Zero-point energy of ³¹P¹H⁻ from local energies

The ²Π state of ³¹P¹H⁻, not rotating and with electron spin ignored, is modelled in cm⁻¹ on the whole line by

H = −44.21 d²/dx² + V, V = 28250y² − 2000y³ + 1100y⁴, y = 1 − e⁻ˣ < 1.

Here x = 1.6(r − 1.44) for a bond length r in Å, and the reduced mass 0.97607 u gives the kinetic coefficient K = 44.21. V was fitted to CCSD(T)/def2-TZVPPD energies from 1.16 to 2.02 Å (rms error 3 cm⁻¹ about its unrounded minimum) and made to keep a single well outside that range; the rounded numbers define H.

Enclose the lowest eigenvalue E₀, and test the spectroscopic formulas for ³¹P¹H⁻ against it. All claims are about this model, not about experiment.

Bounds, including any figure marked "at least", are rounded outwards (lower ones down, upper ones up). Slacks and percentages come from the printed numbers.

Expanding, V = 28250(x² − 1.071x³ + 0.7285x⁴ + …). Perturbation theory then gives levels Y₀₀ + ωₑ(v + ½) − ωₑxₑ(v + ½)², with ωₑ = 2√(44.21·28250) = 2235.1130, ωₑxₑ = 46.7382 and Dunham's constant Y₀₀ = 0.9883.

A Morse curve D(y − η)² has levels (2v + 1)√(KD)(1 − η) − K(v + ½)². With D = 27340 and η = 0, V minus that curve is about 910y² − 2000y³ + 1100y⁴, which is at least 0 (lowest at y = 0.000). So

E₀ ≥ √(44.21·27340) − 44.21/4 ≥ 1088.

For A = d/dx + W(y), H = K A†A + U with U = V − KW² + K(1 − y)dW/dy, so E₀ ≥ min U. A linear W repeats the Morse comparison. A term wy² in W would cancel the −2000y³ at w ≈ −0.894, and keeps U bounded below for |w| < √(1100/44.21) = 4.99. Take

W = −0.5352 + 25.313y − 0.89y²,
U ≈ 1106.424 + 0.08998y − 40.89y² − 8.024y³ + 1065y⁴.

U has minima 1106.040 at y = −0.136 and 1106.022 at y = 0.141, so E₀ ≥ 1106.02. That removes 96% of the Morse bound's slack. It is still 0.82 under the best upper bound below, 1106.83746. In an uncertified grid solution the discarded K⟨A†A⟩ accounts for 0.0017 cm⁻¹, and the rest is the mean of U above the bound.

From above, take φ = exp(−24.75x − 25.3e⁻ˣ). Integrating by parts, 50.6⟨yⁿ⁺¹⟩ = (1.1 − n)⟨yⁿ⟩ + n⟨yⁿ⁻¹⟩, so ⟨y⟩ = 0.02174, ⟨y²⟩ = 0.01980581, ⟨y³⟩ = 0.00050698 and ⟨y⁴⟩ = 0.0011552. The kinetic energy is 44.21·24.75/2, and

E₀ ≤ ⟨H⟩ ≈ 547.0988 + 559.5141 − 1.0140 + 1.2707, at most 1106.870.

The local energy Hφ/φ ≈ 1105.1 + 111.9y − 48.38y² − 2000y³ + 1100y⁴ has variance σ² = 250.57. Also V ≥ 27300y², which puts E₁ above 3196. Temple's inequality, E₀ ≥ ⟨H⟩ − σ²/(E₁ − ⟨H⟩), then lowers ⟨H⟩ by 250.57/(3196 − 1106.870) ≈ 0.1199, to E₀ ≥ 1106.749.

Now multiply φ by a polynomial F(y). Any positive ψ gives Barta's bound E₀ ≥ min Hψ/ψ, which is the factorization with W = −ψ′/ψ; a linear program chooses F for it. Temple's bound uses the F of lowest energy (Ritz's). Each slack is the distance below 1106.83746, relative to the anharmonic shift |E₀ − ωₑ/2| = 10.7.

degree ≤ | Barta | slack | Temple | slack | Ritz (upper) | time
0 | 268 | 7840% | 1106.749 | 0.83% | 1106.870 | 200 ms
2 | none better | – | 1106.775 | 0.58% | 1106.864 | 500 ms
4 | none better | – | 1106.83740 | 0.00056% | 1106.83747 | 500 ms
6 | none better | – | 1106.83745 | 9.3×10⁻⁵% | 1106.83746 | 0.97 s
8 | none better | – | 1106.83745 | 9.3×10⁻⁵% | 1106.83746 | 1.7 s

As x → ∞ (y → 1) the local energy tends to V(1) − Kp² = 27350 − 44.21·24.75² = 268.611875 for every F that is positive at y = 1, because φ decays faster than the true state. No Barta bound of this form can pass that value.

No Barta bound in the table passes Temple's for φ alone. For ³¹P¹H⁻ the best enclosure is 1106.83745 ≤ E₀ ≤ 1106.83746 cm⁻¹. Hence ωₑ/2 = 1117.6 is too high by at least 10, ωₑ/2 − ωₑxₑ/4 = 1105.872 is too low by at least 0.96 and ωₑ/2 − ωₑxₑ/4 + Y₀₀ = 1106.8603 is too high by at least 0.022.

Gaps and ratios use the printed bounds unless stated. Intermediate decimals and uncertified values are each rounded from full precision. The final lower bound is the table's at degree 6, and the worked certificates are lower rungs.